Using the spin of an open shell in a 2-RDM bound: 7 electrons in 6 orbitals of CoHF

CoHF, bent to 120°. It lies in the xy plane. Bond lengths in Å: Co–H 1.55. We keep 7 electrons in 6 localized ROHF/def2-SVP orbitals of the doublet, and freeze the other 30. Filled in the mean field: 1 = d(Co), 2 = dz²(Co), 3 = σ(Co–H). Half filled: 4 = d′(Co). Empty: 5 = sd(Co), 6 = σ*(Co–H).

H = Σ h_pq E_pq + ½ Σ (pq|rs)(E_pq E_rs − δ_qr E_ps), where E_pq = a_p†a_q + b_p†b_q, and a and b annihilate up and down electrons. Our bounds are for this finite model, defined by these rounded integrals, with h_pq = h_qp, (pq|rs) = (qp|rs) = (rs|pq) and all others zero. Repulsion integrals under 4 were replaced by their mean field. All energies are in millihartree.
h11 = −4968, h22 = −4930, h33 = −2869, h44 = −4953, h55 = −4195, h66 = −2617, h14 = 11, h23 = 107, h25 = 105, h26 = 268, h35 = 515, h36 = −266, h56 = 940
(11|11) = 962, (11|22) = 888, (11|33) = 388, (11|44) = 891, (11|55) = 761, (11|66) = 450, (22|22) = 943, (22|33) = 373, (22|44) = 913, (22|55) = 740, (22|66) = 439, (33|33) = 532, (33|44) = 374, (33|55) = 358, (33|66) = 360, (44|44) = 969, (44|55) = 752, (44|66) = 441, (55|55) = 696, (55|66) = 411, (66|66) = 347
(12|12) = 33, (13|13) = 7, (14|14) = 37, (15|15) = 25, (16|16) = 9, (23|23) = 4, (24|24) = 21, (25|25) = 36, (26|26) = 16, (35|35) = 24, (36|36) = 81, (45|45) = 33, (46|46) = 11, (56|56) = 68
(11|23) = −20, (11|25) = −14, (11|26) = −64, (11|35) = −106, (11|36) = 77, (11|56) = −192, (22|23) = −18, (22|25) = −35, (22|26) = −60, (22|35) = −96, (22|36) = 76, (22|56) = −178, (33|14) = −5, (33|23) = −9, (33|25) = −5, (33|26) = −12, (33|35) = −25, (33|36) = −102, (33|56) = −48, (44|23) = −16, (44|25) = −42, (44|26) = −55, (44|35) = −98, (44|36) = 77, (44|56) = −182, (55|23) = −14, (55|25) = −30, (55|26) = −41, (55|35) = −90, (55|36) = 66, (55|56) = −162, (66|23) = −8, (66|25) = −6, (66|26) = −17, (66|35) = −37, (66|36) = −16, (66|56) = −65
(12|13) = 4, (12|15) = −11, (13|15) = −6, (13|16) = 5, (15|16) = −8, (23|25) = −4, (23|26) = 7, (23|56) = 6, (25|26) = −8, (25|56) = 8, (26|35) = 9, (26|36) = −6, (26|56) = 18, (34|45) = −5, (34|46) = 5, (35|36) = −12, (35|56) = 37, (36|56) = −20, (45|46) = −12

How cheaply can we narrow the window on the energy E of the lowest doublet, and how much comes from its spin alone? The variational 2-RDM (two-electron reduced density matrix) lower bound, or bootstrap, is a semidefinite program. Its unknowns are the one- and two-body moments (expectation values), and it minimizes ⟨H⟩ under conditions that the true state meets. The moments that it finds, the minimizer, need not be those of any state. They can be taken real, and averaged over spin rotations and the changes of orbitals' signs that leave H unchanged. For an open shell, averaging over rotations makes the program smaller but the bound weaker. We start with the sum rules ⟨N⟩ = 7, ⟨E_pq N⟩ = 7⟨E_pq⟩ and ⟨S²⟩ = ¾, and with ⟨O†O⟩ ≥ 0 for every O that removes two electrons (the P condition), adds two (Q) or moves one (G). Our plan from the start is to take the state with Sz = S in place of the average over rotations. In the first step we compare that with some cheap conditions, and then we set a target for the gap. At each later step we try further conditions, going on to larger ones, up to a limit, if none gains much. We shortlist them by their results, and from that list keep the cheapest that meets the target, or else the cheapest that gains at least three quarters as much as the best.

For orbital 1, say, α1 = a1†a1, β1 = b1†b1, α1′ = 1 − α1, n1 = E11, m1 = 2 − n1, q1 = n1 − 1, S1 is its spin, and z1, s1 and d1 project on zero, single and double occupation. A configuration lists the number of electrons in each orbital. The upper bound comes from a trial state, here the lowest doublet eigenvector, at −17263.82. Its main configurations, with their weights rounded down, are 222100 93.7%, 022120 1.8%, 202120 1.8%, 220102 0.74%, 022111 0.48%, 211111 0.33%. Numbers are computed in floating point unless they are called proved. Proved bounds are rounded outwards. Unproved energies and gains can be off by 1 in their last digit, as we round them so that they add up. Working uses the printed numbers, an expectation value given without working uses the unrounded moments, and a 0 may be a small number rounded.

Step 1. P, Q and G give −17277.73, which leaves a gap of 13.91. We show a few of the moments, rounded, in units of 10⁻³. We mostly pick ones that differ a lot from the trial state's, or that a test below depends on.
moment | meaning | trial state | minimizer
m2 | holes in dz²(Co) | 49 | 377
q4 | excess electrons in d′(Co) | 2 | 262
s4 | d′(Co) singly occupied | 998 | 641
S2·S3 | spin correlation of dz²(Co) and σ(Co–H) | −1 | −31
S3·S4 | spin correlation of σ(Co–H) and d′(Co) | −2 | −45
E65 | an electron from sd(Co) to σ*(Co–H) | −31 | −97
E54² | a pair from d′(Co) to sd(Co) | 0 | −219
Against the trial state, the minimizer changes the terms of H that move no electrons by +43.3. Among the others, it saves most on moving an electron from sd(Co) to σ*(Co–H) (−20.8), then a pair from d′(Co) to sd(Co) (−7.2), then an electron from σ(Co–H) to σ*(Co–H) (−6.7).

In this step we search separately for inequalities that involve the total spin, and reserve up to two numbered tests for them, even if other kinds of test promise more. To find the other numbered tests, we scan thousands of simple inequalities and equations at the minimizer, and pick a few that it breaks, favouring short ones with a large estimated gain. For contrast, we sometimes add one that it meets.

(1) Let T = S3 + S6, the spin of σ(Co–H) and σ*(Co–H), and R = S − T. They must couple to spin ½, so T·S = ½(S² + T² − R²) is 0 if T² = 0, and otherwise has these ranges: T² = ¾, −¼ to ¾; T² = 2, −½ to 1. So T² + 3 T·S ≥ 0.
⟨T²⟩ = ⟨¾ s3 + ¾ s6 + 2 S3·S6⟩ = ¾(30) + ¾(34) + 2(−4) = 40
⟨T·R⟩ = ⟨S1·S3 + S2·S3 + S3·S4 + S3·S5 + S1·S6 + S2·S6 + S4·S6 + S5·S6⟩ = −24 + (−31) + (−45) + (−12) + 7 + (−16) + (−13) + (−12) = −146
With T·S = T² + T·R, ⟨T² + 3 T·S⟩ = ⟨4 T² + 3 T·R⟩ = 4(40) + 3(−146) = −278, which is impossible. The trial state gives 13.2.

(2) While σ(Co–H) holds one electron, the other orbitals have spin 0 or 1, to make ½ in all. Then S3·S = ½(S² + S3² − (S − S3)²) is ¾ or −¼. So S3·S ≥ −¼ s3.
⟨S3·S⟩ = ⟨¾ s3 + S1·S3 + S2·S3 + S3·S4 + S3·S5 + S3·S6⟩ = ¾(30) + (−24) + (−31) + (−45) + (−12) + (−4) = −93.5
⟨¼ s3 + S3·S⟩ = ¼(30) + (−93.5) = −86, which is impossible. The trial state gives 0.6.

(3) The spin of σ(Co–H) can't pair fully with dz²(Co) and d′(Co) at once. They have spin j ≤ 1, and its product with a spin ½ is at least −(j + 1)/2. So S3·(S2 + S4) ≥ −s3.
⟨s3 + S2·S3 + S3·S4⟩ = 30 + (−31) + (−45) = −46, which is impossible. The trial state gives 3.4.

Erdahl's T1 condition is ⟨O†O + OO†⟩ ≥ 0 for any sum O of products of three annihilators. The three-body terms cancel. T2 is like T1, but for products of a creator followed by two annihilators. Braces limit O to some orbitals. Three sets in braces give the orbitals for each of O's three factors. We can ask that a few orbitals have a positive reduced density matrix, with only the electron numbers and spins that the other orbitals can complete. Its higher moments are new unknowns, shared with any other condition on those orbitals. Three-positivity is ⟨O†O⟩ ≥ 0 for every O with terms of degree one and three, with the three-body moments as new unknowns.
A condition's cost is its number of Lagrange multipliers: one for an equation or inequality, and r(r + 1)/2 for each spin block with r rows, which makes 2034 for P, Q and G. Its least eigenvalue is that of its matrix at the current minimizer, in the moments' units, with a row for each distinct product of operators. Its gain is the rise in the bound when we add it and solve again. A density matrix has a row for each allowed state. Higher moments are chosen to make the least eigenvalue as large as possible, even where kept conditions share them.
Instead of averaging over rotations, we can take the member |ψ⟩ of the multiplet with Sz = S. Its up and down moments are then separate unknowns, the sum rules say that N↑ − 4, N↓ − 3 and S₊ = Σ a_p†b_p annihilate it, and each block has one change in Sz instead of one spin.
To search for good orbitals for a type of condition, we estimate the gains of many choices, solve with up to three of the most promising, and list the best. Other candidates may just take the orbitals of a numbered test. In all we solve with 17 conditions, and list 11.
condition | cost | least eigenvalue | gain
(1) alone | 1 | – | 2.30
(2) alone | 1 | – | 2.47
(2) for every choice of orbitals | 6 | – | 2.83
(1) for every choice of orbitals | 15 | – | 2.30
(3) for every choice of orbitals | 60 | – | 1.57
density matrix of {2,3,4} | 104 | −1.6 | 1.79
T1 on {2,3,5,6} | 220 | −12 | 3.59
density matrices of {1,3,4}, {2,3,4}, {2,3,6} and {2,4,5} | 416 | −5.5 | 5.83
T2 on {2,3,4,6}†{3,6}{5,6} | 484 | −15 | 2.46
three-positivity on {2,4,5} | 1094 | −30 | 2.84
P, Q and G for Sz = S | 5772 | – | 8.84
Taking Sz = S gains most in this table, but we put a low cap on the others' cost. Adding all of T1 instead would gain 9.16 at a cost of 2695. As planned, we take Sz = S from now on, and the gap falls to 5.07. We set a target of 0.5.

Step 2. The unit is now 10⁻⁴.
moment | meaning | trial state | minimizer
s4 | d′(Co) singly occupied | 9983 | 8707
m2q4 | holes in dz²(Co) times excess electrons in d′(Co) | 4 | 1433
α2 − β2 | spin density of dz²(Co) | 3 | 724
α4 − β4 | spin density of d′(Co) | 9964 | 8605
E65 | an electron from sd(Co) to σ*(Co–H) | −311 | −407

(4) X = β1′ + β2′ − β4 takes integer values, so X(X − 1) ≥ 0.
⟨½X(X − 1)⟩ = ⟨β4 + β1′β2′ − β1′β4 − β2′β4⟩ = 1274 + 413 − 687 − 1078 = −78, which is impossible. The trial state gives 8.4.

(5) In a doublet, the spins of d(Co) and d′(Co) are correlated equally along every axis, since 3 S1z S4z − S1·S4 has spin 2, which can't couple ½ to ½.
⟨3 S1z S4z − S1·S4⟩ = ⟨−½ α1′α4 + ½ β1′α4 + ½ α1′β4 + a1†b4†b1a4 − ½ β1′β4⟩ = −½(305) + ½(675) + ½(125) + (−1) − ½(687) = −97, which is impossible.

Spin-resolved P, Q and G count only the part of O|ψ⟩ whose spin equals its Sz = M ≥ 0. With O′ = [S₊, O] and O″ = [S₊, O′], its squared norm is ⟨O†O⟩ − ⟨O′†O′⟩/(2M + 2) + ⟨O″†O″⟩/(2(2M + 2)(2M + 3)).
(6) O = 3 b3†a6† + a3†b6† leads to M = ½, and has O′ = 4 a3†a6† and O″ = 0.
⟨O†O⟩ = ⟨α3′ + 9 β3′ − 9 β3′α6 − α3′β6 − 6 a3†b6†b3a6⟩ = 226 + 9(169) − 9(156) − 153 − 6(5) = 160
⟨O′†O′⟩ = ⟨16 α3′ − 16 α3′α6⟩ = 16(226) − 16(172) = 864
So the part with that spin has a squared norm proportional to 3⟨O†O⟩ − ⟨O′†O′⟩ = 3(160) − 864 = −384, which is impossible. The trial state gives 146. Mixing in 384/530 ≈ 72% of the trial state would repair it, so alone it can close at most that much of the gap.

The quadrupole sum rules say that all two-body operators of spin 2 have zero expectation in a doublet.
We solve with 14 conditions, and list 10.
condition | cost | least eigenvalue | gain
(6) alone | 1 | – | 0.03
(4) alone | 1 | – | 0.25
(4) for every choice of orbitals | 20 | – | 0.25
T1 on {3,5,6} | 92 | −79 | 1.79
quadrupole sum rules | 120 | – | 0.45
density matrix of {3,5,6} | 218 | – | 2.73
spin-resolved Q | 786 | −43 | 0.20
spin-resolved P | 786 | −20 | 0.06
T2 on {2,3,5}†{4}{2,5,6} | 846 | −259 | 0.66
spin-resolved G | 3294 | −87 | 0.66
We keep the density matrix of {3,5,6}, and the gap falls to 2.34.

Step 3.
moment | meaning | trial state | minimizer
s4 | d′(Co) singly occupied | 9983 | 8973
z1 | d(Co) empty | 236 | 298
α2 − β2 | spin density of dz²(Co) | 3 | 521
α4 − β4 | spin density of d′(Co) | 9964 | 8865
E65 | an electron from sd(Co) to σ*(Co–H) | −311 | −412

(7) In a doublet, the spins of dz²(Co) and sd(Co) are correlated equally along every axis, since 3 S2z S5z − S2·S5 has spin 2, which can't couple ½ to ½.
⟨3 S2z S5z − S2·S5⟩ = ⟨−½ α2′α5 + ½ β2′α5 + ½ α2′β5 + a2†b5†b2a5 − ½ β2′β5⟩ = −½(376) + ½(378) + ½(273) + 35 − ½(476) = −65.5, which is impossible.

(8) X = α1′ + β4 − β1′ takes integer values, so X(X − 1) ≥ 0.
⟨½X(X − 1)⟩ = ⟨β1′ − α1′β1′ + α1′β4 − β1′β4⟩ = 720 − 298 + 91 − 635 = −122, which is impossible. The trial state gives 1.1.

We solve with 14 conditions, and list 10.
condition | cost | least eigenvalue | gain
(8) alone | 1 | – | 0.10
density matrix of {1,4} | 26 | – | 0.11
T1 on {1,2,5} | 92 | −153 | 0.44
quadrupole sum rules | 120 | – | 0.50
density matrix of {2,4,5} | 218 | – | 0.71
T1 on {1,2,5,6} | 620 | −204 | 0.63
spin-resolved Q | 786 | −22 | 0.08
spin-resolved P | 786 | −31 | 0.03
T2 on {2,3,5}†{4}{2,5,6} | 846 | −183 | 0.39
spin-resolved G | 3294 | −44 | 0.29
We keep the density matrix of {2,4,5}, and the gap falls to 1.63.

Step 4.
moment | meaning | trial state | minimizer
d6 | σ*(Co–H) doubly occupied | 91 | 112
s4 | d′(Co) singly occupied | 9983 | 9555
α1 − β1 | spin density of d(Co) | 16 | 221
α4 − β4 | spin density of d′(Co) | 9964 | 9494
E65 | an electron from sd(Co) to σ*(Co–H) | −311 | −363
Against the trial state, the minimizer changes the terms of H that move no electrons by +6.34. Among the others, it saves most on moving an electron from sd(Co) to σ*(Co–H) (−1.73), then an electron from dz²(Co) to sd(Co) (−1.42), then a pair from σ(Co–H) to σ*(Co–H) (−0.98).

(9) In a doublet, the spins of σ(Co–H) and sd(Co) are correlated equally along every axis, since 3 S3z S5z − S3·S5 has spin 2, which can't couple ½ to ½.
⟨3 S3z S5z − S3·S5⟩ = ⟨−½ α3′α5 + ½ β3′α5 + ½ α3′β5 + a3†b5†b3a5 − ½ β3′β5⟩ = −½(76) + ½(39) + ½(29) + 13 − ½(42) = −12, which is impossible.

(10) This tests the amplitude for moving an electron from sd(Co) to σ*(Co–H) with the T2 operators u = b6†a2a6, v = b6†a2a5, w = b2†a2a6 and x = b2†a5a6, writing (u,v) for ⟨u†v + vu†⟩.
(u,u) = ⟨α2α6β6′ + α2′α6′β6⟩ = ⟨α6 − α2′α6 + α2′β6 − α6β6⟩ = 196 − 65 + 23 − 112 = 42
(v,v) = ⟨α2α5β6′ + α2′α5′β6⟩ = ⟨α5 − α2′α5 + α2′β6 − α5β6⟩ = 625 − 275 + 23 − 88 = 285
(w,w) = ⟨α2β2′α6 + α2′β2α6′⟩ = ⟨α2′ − α2′β2′ − α2′α6 + β2′α6⟩ = 306 − 246 − 65 + 62 = 57
(x,x) = ⟨β2′α5α6 + β2α5′α6′⟩ = ⟨1 − β2′ − α5 − α6 + β2′α5 + β2′α6 + α5α6⟩ = 10000 − 489 − 625 − 196 + 297 + 62 + 37 = 9086
(u,v) = ⟨a6†a5 − a6†a5α2′ − a6†a5β6⟩ = −217 − (−76) − (−43) = −98
(u,w) = ⟨b6†b2α2′ − b6†b2α6⟩ = 0 − 25 = −25
(u,x) = ⟨−a5†b6†b2a2⟩ = −317
(v,w) = ⟨−a6†b6†b2a5⟩ = 33
(v,x) = ⟨a6†b6†b2a2⟩ = −282
(w,x) = ⟨−a5†a2 + a5†a2β2′ + a5†a2α6⟩ = −214 + 13 + 22 = −179
For O = 20u + 7v + 6w + x, (O,O) = 400(42) + 49(285) + 36(57) + 9086 + 280(−98) + 240(−25) + 40(−317) + 84(33) + 14(−282) + 12(−179) = −7541, which is impossible. The trial state gives 2325.

(11) The spin of d′(Co) can couple to σ(Co–H) only while that holds one electron, and S3·S4 is −¾ in a singlet and ¼ in a triplet. So S3·S4 ≥ −¾ s3.
⟨¾ s3 + S3·S4⟩ = ¾(89) + (−60) = 6.75, so it holds. The trial state gives 25.9.

T2′ extends T2 by letting each of its two squares add its own single annihilators, on any of the same orbitals, to O.
We solve with 23 conditions, and list 12. From a long list like this one we also drop some at random, but never the best of all.
condition | cost | least eigenvalue | gain
(10) with any coefficients | 10 | −15 | 0.03
(10) for every choice of orbitals | 120 | – | 0.03
quadrupole sum rules | 120 | – | 0.34
density matrix of {2,5,6} | 218 | – | 0.23
T1 on {1,2,5,6} | 620 | −51 | 0.11
T1 on {2,3,5,6} | 620 | −39 | 0.33
spin-resolved Q | 786 | −24 | 0.12
spin-resolved P | 786 | −18 | 0.03
T1 on {1,5,6}{2,3,5}{2,3,5,6} | 2002 | −53 | 0.48
T2′ on {2,3,5,6}†{2,5}{5,6} | 2508 | −44 | 0.16
T1 on {1,2,3,5,6} | 2660 | −63 | 0.60
spin-resolved G | 3294 | −38 | 0.30
We keep T1 on {1,5,6}{2,3,5}{2,3,5,6}, and the gap falls to 1.15.

Step 5.
moment | meaning | trial state | minimizer
s4 | d′(Co) singly occupied | 9983 | 9616
α2 − β2 | spin density of dz²(Co) | 3 | 180
α4 − β4 | spin density of d′(Co) | 9964 | 9562
E65 | an electron from sd(Co) to σ*(Co–H) | −311 | −346
E41n4 | an electron from d(Co) to d′(Co), times electrons in d′(Co) | −348 | −924

(12) This tests the amplitude for moving an electron from d(Co) to d′(Co) with the T2 operators u = a1†b1b4 and v = a4†b1b4.
(u,u) = ⟨α1′β1β4 + α1β1′β4′⟩ = ⟨β1′ − α1′β1′ + α1′β4 − β1′β4⟩ = 450 − 267 + 42 − 236 = −11, which is already impossible
(v,v) = ⟨β1α4′β4 + β1′α4β4′⟩ = ⟨β4 + β1′α4 − β1′β4 − α4β4⟩ = 390 + 420 − 236 − 363 = 211
(u,v) = ⟨a4†a1β1′ − a4†a1β4⟩ = 36 − (−1) = 37
For O = 7u − v, (O,O) = 49(−11) + 211 − 14(37) = −846, which is impossible. The trial state gives 122.

We solve with 14 conditions, and list 12.
condition | cost | least eigenvalue | gain
(12) for every choice of orbitals | 30 | – | 0.00
quadrupole sum rules | 120 | – | 0.23
density matrix of {2,5,6} | 218 | – | 0.08
spin-resolved Q | 786 | −12 | 0.03
spin-resolved P | 786 | −11 | 0.00
T1 on {4}{1,2,3,5,6}{1,2,3,4,5,6} | 1750 | −46 | 0.16
T1 on {1,2,3,5,6} | 2660 | −21 | 0.12
spin-resolved G | 3294 | −26 | 0.14
T2 on {2,3,5,6}†{5,6}{2,3,5,6} | 5112 | −21 | 0.09
T2 on {2,3,5,6} | 8432 | −23 | 0.20
all of T1 | 8610 | −87 | 0.43
T2′ on {2,3,5,6} | 9912 | −29 | 0.41
We keep all of T1, and the gap falls to 0.72.

Step 6.
moment | meaning | trial state | minimizer
q4 | excess electrons in d′(Co) | 16 | 177
s4 | d′(Co) singly occupied | 9983 | 9803
α1 − β1 | spin density of d(Co) | 16 | 106
α4 − β4 | spin density of d′(Co) | 9964 | 9754
E63 | an electron from σ(Co–H) to σ*(Co–H) | 368 | 390

(13) In a doublet, the spins of dz²(Co) and σ(Co–H) are correlated equally along every axis, since S2·S3 − 3 S2z S3z has spin 2, which can't couple ½ to ½.
⟨S2·S3 − 3 S2z S3z⟩ = ⟨−½ α2′α3′ + ½ β2′α3′ + ½ α2′β3′ − a2†b3†b2a3 − ½ β2′β3′⟩ = −½(21) + ½(38) + ½(19) − 6 − ½(36) = −6, which is impossible.

We solve with 12 conditions, and list 9.
condition | cost | least eigenvalue | gain
quadrupole sum rules | 120 | – | 0.15
density matrix of {2,5,6} | 218 | – | 0.03
spin-resolved P | 786 | −1.4 | 0.00
spin-resolved Q | 786 | −5.1 | 0.01
T1 on {1,2,3,4,5} | 2660 | 2.4 | 0.00
spin-resolved G | 3294 | −13 | 0.09
T2 on {2,3,5,6}†{5,6}{2,3,6} | 4580 | −12 | 0.05
T2 on {2,3,4,5,6} | 33350 | −19 | 0.31
T2 on {1,2,3,4,5,6}†{3,6}{1,2,3,4,5,6} | 33420 | −22 | 0.35
We keep T2 on {2,3,4,5,6}, and the gap falls to 0.41.

That meets the target. All three spin-resolved conditions and the quadrupole sum rules, in place of our additions, would leave 3.97. Leaving out each addition in turn would lose 0.07, 0.00, 0.00, 0.19 and 0.31. So T1 on {1,5,6}{2,3,5}{2,3,5,6}, the costliest that the target can spare, could now be dropped, which would save 2002 and leave a gap of 0.41. For comparison, P, Q and G for Sz = S would leave 0.97 with all of T1 at a cost of 8610, or 0.05 with all of T2′ at a cost of 109632.

For the conditions that we kept, the Lagrange multipliers write H as a constant plus terms with nonnegative expectation values (a sum-of-squares certificate, too long to print). Rounding them and the trial state, checking in exact arithmetic and rounding the result outwards proves −17264.23 ≤ E ≤ −17263.81.
Evaluating the certificate in the trial state shows where the remaining gap is, rounded so as to add up: 0.01 in P, 0.04 in Q, 0.13 in G, 0.03 in the density matrix of {3,5,6}, 0.10 in all of T1 and 0.10 in T2 on {2,3,4,5,6}. The other conditions have under 0.01 each.